Casimir bounds for a Heisenberg magnet in a field on the infinite Lieb lattice

Site i has spin sᵢ and spin vector Sᵢ (ħ = 1), for which its name also stands. Letters name the sites of a cell, subscripts give the cell's coordinates, and H is the sum of h over all translations. Enclose the ground-state energy per cell, e₀, for
  (a) h = a₀₀·b₀₀ + a₀₀·c₀₀ + 2a₁₀·b₀₀ + 2a₀₁·c₀₀ − (5/2)(a₀₀ᶻ + b₀₀ᶻ + c₀₀ᶻ), with all spins 1/2
  (b) h = a₀₀·b₀₀ + a₀₀·c₀₀ + a₁₀·b₀₀ + a₀₁·c₀₀ − 5(a₀₀ᶻ + b₀₀ᶻ + c₀₀ᶻ), with all spins 3/2

Bounds are rounded outwards (lower ones down, upper ones up). Percentages come from the rounded numbers as printed.

(a) Giving each term its own lowest eigenvalue, e₀ ≥ −33/4. Larger blocks can do better, and the addition of angular momenta solves some of them. Translates of a term count as the same term.

If the spins of two groups of sites add up to p ≥ q, the scalar product of their spin vectors is at least −q(p + 1). Two groups of sites whose spins add up to p and q have, at total spin S, a scalar product of at least [S(S+1) − p(p+1) − q(q+1)]/2. When a block's field μ equals one of its allowed values of S, S(S+1)/2 − μS is least there. Allowing single bonds to take shares of the field, write h as the sum of the left sides in
  (1/2)(−b₀₀ᶻ) ≥ −1/4
  2(−c₀₀ᶻ) ≥ −1
  (3/2)a₀₁·c₀₀ ≥ −(3/2)·(1/2)·(3/2) = −9/8
  (1/2)[a₀₁·c₀₀ − (c₀₀ + a₀₁)ᶻ] ≥ (1/2)[(2 − 2·(3/4))/2 − 1] = −3/8
  2[a₁₀·b₀₀ − (b₀₀ + a₁₀)ᶻ] ≥ 2[(2 − 2·(3/4))/2 − 1] = −3/2
  a₀₀·b₀₀ ≥ −(1/2)·(3/2) = −3/4
  a₀₀·c₀₀ ≥ −3/4
The shared terms add up: −1/2 − 2 = −5/2 for b₀₀ᶻ, a₀₀ᶻ; −2 − 1/2 = −5/2 for c₀₀ᶻ; 3/2 + 1/2 = 2 for a₀₁·c₀₀. So e₀ ≥ −23/4 = −5.75.

Allowing stars (a site with some of its neighbours), write h as the sum of the left sides in
  a₁₁·(c₁₀ + b₀₁) − (3/2)(c₁₀ + b₀₁ + a₁₁)ᶻ ≥ (15/4 − 3/4 − 2)/2 − 9/4 = −7/4
  (1/3)[a₀₁·(c₀₀ + b₀₁) − (3/2)(c₀₀ + a₀₁ + b₀₁)ᶻ] ≥ (1/3)[(15/4 − 3/4 − 2)/2 − 9/4] = −7/12
  (1/3)[a₁₀·(b₀₀ + c₁₀) − (3/2)(b₀₀ + a₁₀ + c₁₀)ᶻ] ≥ −7/12
  (2/3)a₁₁·(c₁₀ + b₀₁ + b₁₁ + c₁₁) ≥ −(2/3)·(1/2)·3 = −1
Here 1 + 1/3 + 2/3 = 2 for a₀₁·c₀₀, a₁₀·b₀₀; −1·(3/2) − (1/3)·(3/2) − (1/3)·(3/2) = −5/2 for a₀₀ᶻ, c₀₀ᶻ, b₀₀ᶻ; 1/3 + 2/3 = 1 for a₀₀·b₀₀, a₀₀·c₀₀. So e₀ ≥ −47/12 ≥ −3.9167.

For an upper bound, take the state, repeated in every cell, with
  c₁₀ + b₀₁ (spin 1) and a₁₁ coupled to spin 1/2 up, with scalar product −1 and ⟨c₁₀ᶻ⟩ = ⟨b₀₁ᶻ⟩ = 1/3, ⟨a₁₁ᶻ⟩ = −1/6
In a group of sites at its largest spin p, Sᵢ acts as sᵢ/p times the group's spin, and an inner bond gives sᵢsⱼ. The moments follow from a rule: if spins p and q are coupled to total spin S with Sᶻ = S, the first has the mean z component [S(S+1) + p(p+1) − q(q+1)]/(2S + 2). A bond between separate factors of the state gives ⟨Sᵢᶻ⟩⟨Sⱼᶻ⟩. This gives ⟨h⟩ = (−1/6)·(1/3) + (−1/6)·(1/3) + 2·(−1/2) + 2·(−1/2) − (5/2)·(1/2) = −121/36 ≤ −3.3611.

Hence −3.9167 ≤ e₀ ≤ −3.3611, a gap of 17% of the trial energy's depth below the spectrum's mean (at 0).

(b) Term by term, e₀ ≥ −75/2.

Allowing single bonds to take shares of the field, write h as the sum of the left sides in
  2(−b₀₀ᶻ) ≥ −3
  3(−c₀₀ᶻ) ≥ −9/2
  a₀₁·c₀₀ − (c₀₀ + a₀₁)ᶻ ≥ (2 − 2·(15/4))/2 − 1 = −15/4
  a₁₀·b₀₀ − (b₀₀ + a₁₀)ᶻ ≥ −15/4
  a₀₀·b₀₀ − 2(a₀₀ + b₀₀)ᶻ ≥ (6 − 2·(15/4))/2 − 4 = −19/4
  a₀₀·c₀₀ − (a₀₀ + c₀₀)ᶻ ≥ −15/4
Here −2 − 1 − 1·2 = −5 for b₀₀ᶻ; −3 − 1 − 1 = −5 for c₀₀ᶻ; −1 − 1 − 1·2 − 1 = −5 for a₀₀ᶻ. So e₀ ≥ −47/2 = −23.5.

Allowing stars, write h as the sum of the left sides in
  a₀₁·(c₀₀ + c₀₁) − (5/2)(c₀₀ + a₀₁ + c₀₁)ᶻ ≥ (35/4 − 15/4 − 12)/2 − 25/4 = −39/4
  a₁₀·(b₀₀ + b₁₀) − (5/2)(b₀₀ + a₁₀ + b₁₀)ᶻ ≥ −39/4
Here −1·(5/2) − 1·(5/2) = −5 for a₀₀ᶻ; −1·5 = −5 for c₀₀ᶻ, b₀₀ᶻ. So e₀ ≥ −39/2 = −19.5.

For an upper bound, take coherent spins in a plane that contains the field, with sites a to c at 270°, 30°, 30° from the field in every cell. Each bond gives its coupling times sᵢsⱼ times a cosine, and each site its field term with sᵢ times a cosine. Leaving out any zeros, ⟨h⟩ = (9/4)·(−1/2) + (9/4)·(−1/2) + (9/4)·(−1/2) + (9/4)·(−1/2) − (15/2)·(√3/2) − (15/2)·(√3/2) = −9/2 − 15√3/2 ≤ −17.4903.

Hence −19.5 ≤ e₀ ≤ −17.4903, a gap of 11% of the trial energy's depth below the spectrum's mean (at 0).